Counting the levels of a hybrid string potential for strangeonium

In the continuum in three dimensions, H = −2∇² + V(r), in GeV and GeV⁻¹, for two quarks of mass 0.5, with V(r) = √(1.25 + 0.04r²) + 0.05/r. For E = 4, 3.4 and 2.7, limit the number N(ℓ) of levels below E with angular momentum ℓ, and the total Σ(2ℓ + 1)N(ℓ).

Limits and their constants are rounded outwards to the digits shown (lower ones down, upper ones up), before being turned into whole counts. The tables' limits and the percentages come from the printed numbers.

In t = ln r, N(ℓ) counts the levels of −d²/dt² − q below −λ², where λ = ℓ + ½ and q = r²(E − V)/2. At E = 4, q = −0.025r(1 − 80r + 2r√(125 + 4r²)), which peaks at r ≈ 13 and vanishes at 0.0173 and 19.2. As q ≤ 98.54 ≤ 10.5², only ℓ ≤ 9 can count (Hardy). Each nodal interval needs its own share of ∫q₊^p dt, where q₊ = max(q, 0) (Bargmann for p = 1, otherwise Glaser–Martin–Grosse–Thirring):
∫q₊ dt ≈ 107.43, times 1/2, gives N ≤ 53.72/λ
∫q₊² dt ≈ 7158.3, times 3/16, gives N ≤ 1343/λ³
∫q₊⁴ dt ≈ 4.8056×10⁷, times 945/8192, gives N ≤ 5544000/λ⁷
Solvable wells in t, with y ∝ r^b, give both limits. Morse's c + A(2y − y²) has ⌈(√A − √(λ² − c))/|b| − ½⌉ levels. A negative count means none. Interval arithmetic proves:
(a) Aimed at ℓ = 0, y = (r/13)² allows q ≥ −0.01 + 98(2y − y²), so N ≥ ⌈4.449 − √(λ² + 0.01)/2⌉.
(b) Aimed at ℓ = 0, y = (r/13)^(3/2) allows q ≤ 100(2y − y²), so N ≤ ⌈37/6 − 2λ/3⌉.
The table has the three integral limits that depend on λ, which are to be rounded down, and the lettered ones, which are to be rounded up. Then come the range that all the limits prove, and the true N from a validated node count.
ℓ | p=1 | p=2 | p=4 | (a) | (b) | proved | N
0 | 107.5 | 10800 | 710000000 | 4.19 | 5.84 | 5–6 | 5
1 | 35.9 | 398 | 325000 | 3.69 | 5.17 | 4–6 | 5
2 | 21.5 | 85.96 | 9090 | 3.19 | 4.50 | 4–5 | 4
3 | 15.4 | 31.4 | 862 | 2.69 | 3.84 | 3–4 | 4
4 | 11.94 | 14.8 | 149 | 2.19 | 3.17 | 3–4 | 3
5 | 9.77 | 8.08 | 36.5 | 1.69 | 2.50 | 2–3 | 2
6 | 8.27 | 4.90 | 11.4 | 1.19 | 1.84 | 2 | 2
7 | 7.17 | 3.19 | 4.16 | 0.69 | 1.17 | 1–2 | 1
8 | 6.32 | 2.19 | 1.73 | 0.19 | 0.50 | 1 | 1
9 | 5.66 | 1.57 | 0.80 | −0.31 | −0.16 | 0 | 0
The total, 175, is bracketed by 5 + 12 + 20 + 21 + 27 + 22 + 26 + 15 + 17 = 165 and 6 + 18 + 25 + 28 + 36 + 33 + 26 + 30 + 17 = 219. For ℓ ≤ 9, Bargmann alone allows 1026, and all the integrals 723. Numerically, as λ rises from ½, N drops at λ ≈ 1.60, 3.52, 5.40, 7.23 and 9.04. These have Σλ ≈ 26.79 and Σλ³ ≈ 1322, which are 50% and 98% of their Lieb–Thirring limits, 53.72 and 1343.

At E = 3.4, q = −0.025r(1 − 68r + 2r√(125 + 4r²)), which peaks at r ≈ 11 and vanishes at 0.0219 and 16.0. As q ≤ 56.18 ≤ 7.5², only ℓ ≤ 6 can count. The integrals are about 60.743, 2306.4 and 5031200, so N ≤ 30.38/λ, 432.5/λ³ and 580400/λ⁷.
(a) Aimed at ℓ = 0, y = (r/11)² allows q ≥ −0.13 + 56(2y − y²), so N ≥ ⌈3.241 − √(λ² + 0.13)/2⌉.
(b) Aimed at ℓ = 0, y = (r/11)^(3/2) allows q ≤ 57(2y − y²), so N ≤ ⌈4.534 − 2λ/3⌉.
ℓ | p=1 | p=2 | p=4 | (a) | (b) | proved | N
0 | 60.8 | 3460 | 74300000 | 2.93 | 4.21 | 3–5 | 4
1 | 20.3 | 129 | 34000 | 2.46 | 3.54 | 3–4 | 3
2 | 12.2 | 27.7 | 951 | 1.97 | 2.87 | 2–3 | 3
3 | 8.68 | 10.1 | 90.3 | 1.48 | 2.21 | 2–3 | 2
4 | 6.76 | 4.75 | 15.6 | 0.98 | 1.54 | 1–2 | 2
5 | 5.53 | 2.60 | 3.82 | 0.48 | 0.87 | 1 | 1
6 | 4.68 | 1.58 | 1.19 | −0.02 | 0.21 | 0–1 | 1
The total, 84, is bracketed by 3 + 9 + 10 + 14 + 9 + 11 = 56 and 5 + 12 + 15 + 21 + 18 + 11 + 13 = 95.

At E = 2.7, q = −0.025r(1 − 54r + 2r√(125 + 4r²)), which peaks at r ≈ 8.3 and vanishes at 0.0316 and 12.3. As q ≤ 23.86 ≤ 5.5², only ℓ ≤ 4 can count. The integrals are about 25.429, 409.70 and 161120, so N ≤ 12.72/λ, 76.82/λ³ and 18590/λ⁷.
(a) Aimed at ℓ = 0, y = (r/8.3)² allows q ≥ −0.01 + 23(2y − y²), so N ≥ ⌈1.897 − √(λ² + 0.01)/2⌉.
(b) Aimed at ℓ = 0, y = (r/8.3)^(3/2) allows q ≤ 24(2y − y²), so N ≤ ⌈2.766 − 2λ/3⌉.
ℓ | p=1 | p=2 | p=4 | (a) | (b) | proved | N
0 | 25.5 | 615 | 2380000 | 1.64 | 2.44 | 2–3 | 2
1 | 8.48 | 22.8 | 1090 | 1.14 | 1.77 | 2 | 2
2 | 5.09 | 4.92 | 30.5 | 0.64 | 1.10 | 1–2 | 1
3 | 3.64 | 1.80 | 2.89 | 0.14 | 0.44 | 1 | 1
4 | 2.83 | 0.85 | 0.50 | −0.36 | −0.23 | 0 | 0
The total, 20, is bracketed by 2 + 6 + 5 + 7 = 20 and 3 + 6 + 10 + 7 = 26.